Certifying the spin gap of o-divinylbenzene in the Pariser–Parr–Pople model

The molecule is C₁₀H₁₀, with the SMILES C=Cc1ccccc1C=C. Its 10 carbons, numbered in that order, have one π orbital each, and the 10 bonds are 1–2–…–10 and 3–8. The Hamiltonian is H = −Σ tᵢⱼhᵢⱼ + U Σ nᵢ↑nᵢ↓ + Σ Vᵢⱼ(nᵢ − 1)(nⱼ − 1), where hᵢⱼ = Σσ (c†ᵢσ cⱼσ + h.c.) hops along a bond. The hopping tᵢⱼ is 2.6 eV on 1–2 and 9–10, 2.2 eV on 2–3 and 8–9, and 2.4 eV on the other bonds, with U = 11.26 eV. The geometry is idealized as flat, with bonds of 1.4 Å, regular rings, radial bonds from the rings and 120° angles in the chains; 1–2–3–8 and 3–8–9–10 are trans. The last sum has each pair of atoms once. At r Å apart, Vᵢⱼ is Ohno's form U/√(1 + (Ur/14.4)²) rounded to 0.01 eV, which at the shortest distances gives 7.59 eV at 1.40 Å, 5.25 eV at 2.425 Å and 4.68 eV at 2.80 Å.

For 10 π electrons in this finite lattice model, E(S) is the lowest energy with total spin S. Which spin lies lowest, and by how much?

Bounds are rounded outwards (lower ones down, upper ones up). Gaps and percentages come from the rounded numbers.

The Hückel levels are ±5.318, ±3.404, ±3.399, ±2.019 and ±1.505 eV, so 10 free electrons close a shell below a gap of 3.010 eV. Atom by atom, the frontier orbitals are (0.46, 0.26, −0.36, −0.11, 0.29, 0.29, −0.11, −0.36, 0.26, 0.46) at −1.505 eV and (0.46, −0.26, −0.36, 0.11, 0.29, −0.29, −0.11, 0.36, 0.26, −0.46) at 1.505 eV. Atoms 1, 3, 5, 7 and 9 form one sublattice, against five in the other, so Ovchinnikov's rule suggests S = 0. The table has the first four of the six possible spins.

S | multiplets | free electrons | E(S) ≤ (Lanczos vector)
0 | 19,404 | −31.29 | −22.706
1 | 29,700 | −28.28 | −20.044
2 | 12,375 | −24.24 | −16.796
3 | 1,925 | −17.44 | −12.138

The trial states suggest Δ = E(1) − E(0) ≈ 2.662 eV, but a positive lower bound on Δ needs a lower bound on E(1) above −22.706 eV. We minimize ⟨H⟩ over moments for which ⟨A†B⟩ is a positive semidefinite matrix, and verify the dual solution in interval arithmetic. The sector enters as ⟨A†Z⟩ = 0 for Z = Σnᵢ − 10 and the total Sᶻ − S and S⁺, which annihilate a multiplet's top state. Moments are averaged over particle–hole conjugation and the symmetry (1↔10, 2↔9, 3↔8, 4↔7, 5↔6). Rung 0 draws A and B from 1, cᵢσ, nᵢ, nᵢ↑nᵢ↓, cᵢ↑cᵢ↓ and the spins Sᵢ, and each later rung adds a family, all together with adjoints, spin-rotated images and i ↔ j.

rung | added | moments | seconds | E(0) ≥ | E(1) ≥ | Δ ≥ | Δ ≤
0 | – | 120 and 205 | 0.3 | −31.289 | −28.279 | −5.573 | 11.245
1 | nᵢ↓cᵢ↑ on the 10 atoms | 155 and 275 | 0.3 | −26.649 | −24.474 | −1.768 | 6.605
2 | c†c and cc on all 45 pairs (the D, Q and G conditions) | 855 and 2165 | 28 | −22.925 | −20.342 | 2.364 | 2.881
3 | Sᶻᵢcⱼ↑ + S⁻ᵢcⱼ↓ on the 10 bonds | 944 and 2333 | 28 | −22.921 | −20.340 | 2.366 | 2.877
4 | nᵢcⱼ↑ on the 10 bonds | 1099 and 2645 | 40 | −22.909 | −20.324 | 2.382 | 2.865
5 | c†ⱼ↓cᵢ↑cᵢ↓ on the 10 bonds | 1320 and 3089 | 47 | −22.889 | −20.317 | 2.389 | 2.845
6 | Sᶻᵢcₖ↑ + S⁻ᵢcₖ↓ on the 12 pairs i, k two bonds apart | 1659 and 3825 | 69 | −22.874 | −20.306 | 2.400 | 2.830

Rung 2 is the first to prove Δ > 0, and the last bracket is 16% as wide as the expected gap. For the other spins, rung 2 without the condition on S⁺ gives E(S) ≥ −17.029 eV for all S ≥ 2. So the ground state is a singlet, as the sublattice count suggested, and these bounds put every other spin at least 2.400 eV higher. The differences of each rung's two lower bounds, 2.175, 2.583, 2.581, 2.585, 2.572 and 2.568 eV from rung 1 on, are only estimates. At rung 2, a rotation-invariant mixture with only ⟨S²⟩ ≥ 2 has 855 moments and gives E(1) ≥ −21.900 eV, a loss of 1.558 eV. Keeping Sᶻ = 1 but dropping the condition on S⁺ gives −20.345 eV, a loss of 0.003 eV.

Some uncertified moments at rung 6, beside the symmetry-averaged trial states', are:

moment | S = 0, optimum | S = 0, trial | S = 1, optimum | S = 1, trial
⟨Sᶻ₁⟩ | 0.000 | 0.000 | 0.220 | 0.223
⟨Sᶻ₂⟩ | 0.000 | 0.000 | 0.048 | 0.040
⟨Sᶻ₃⟩ | 0.000 | 0.000 | 0.111 | 0.124
⟨Sᶻ₄⟩ | 0.000 | 0.000 | 0.040 | 0.029
⟨Sᶻ₅⟩ | 0.000 | 0.000 | 0.081 | 0.084
⟨h₁₂⟩ | 1.778 | 1.794 | 1.277 | 1.299
⟨h₂₃⟩ | 0.627 | 0.603 | 1.008 | 1.009
⟨h₃₄⟩ | 1.228 | 1.239 | 1.015 | 1.016
⟨h₃₈⟩ | 1.145 | 1.159 | 0.739 | 0.701
⟨h₄₅⟩ | 1.273 | 1.282 | 1.290 | 1.329
⟨h₅₆⟩ | 1.260 | 1.273 | 1.014 | 0.979
electrons per orbital at −2.019 | 1.924 | 1.931 | 1.736 | 1.767
electrons per orbital at −1.505 | 1.901 | 1.911 | 1.254 | 1.240
electrons per orbital at 1.505 | 0.099 | 0.089 | 0.746 | 0.760
electrons per orbital at 2.019 | 0.076 | 0.069 | 0.265 | 0.233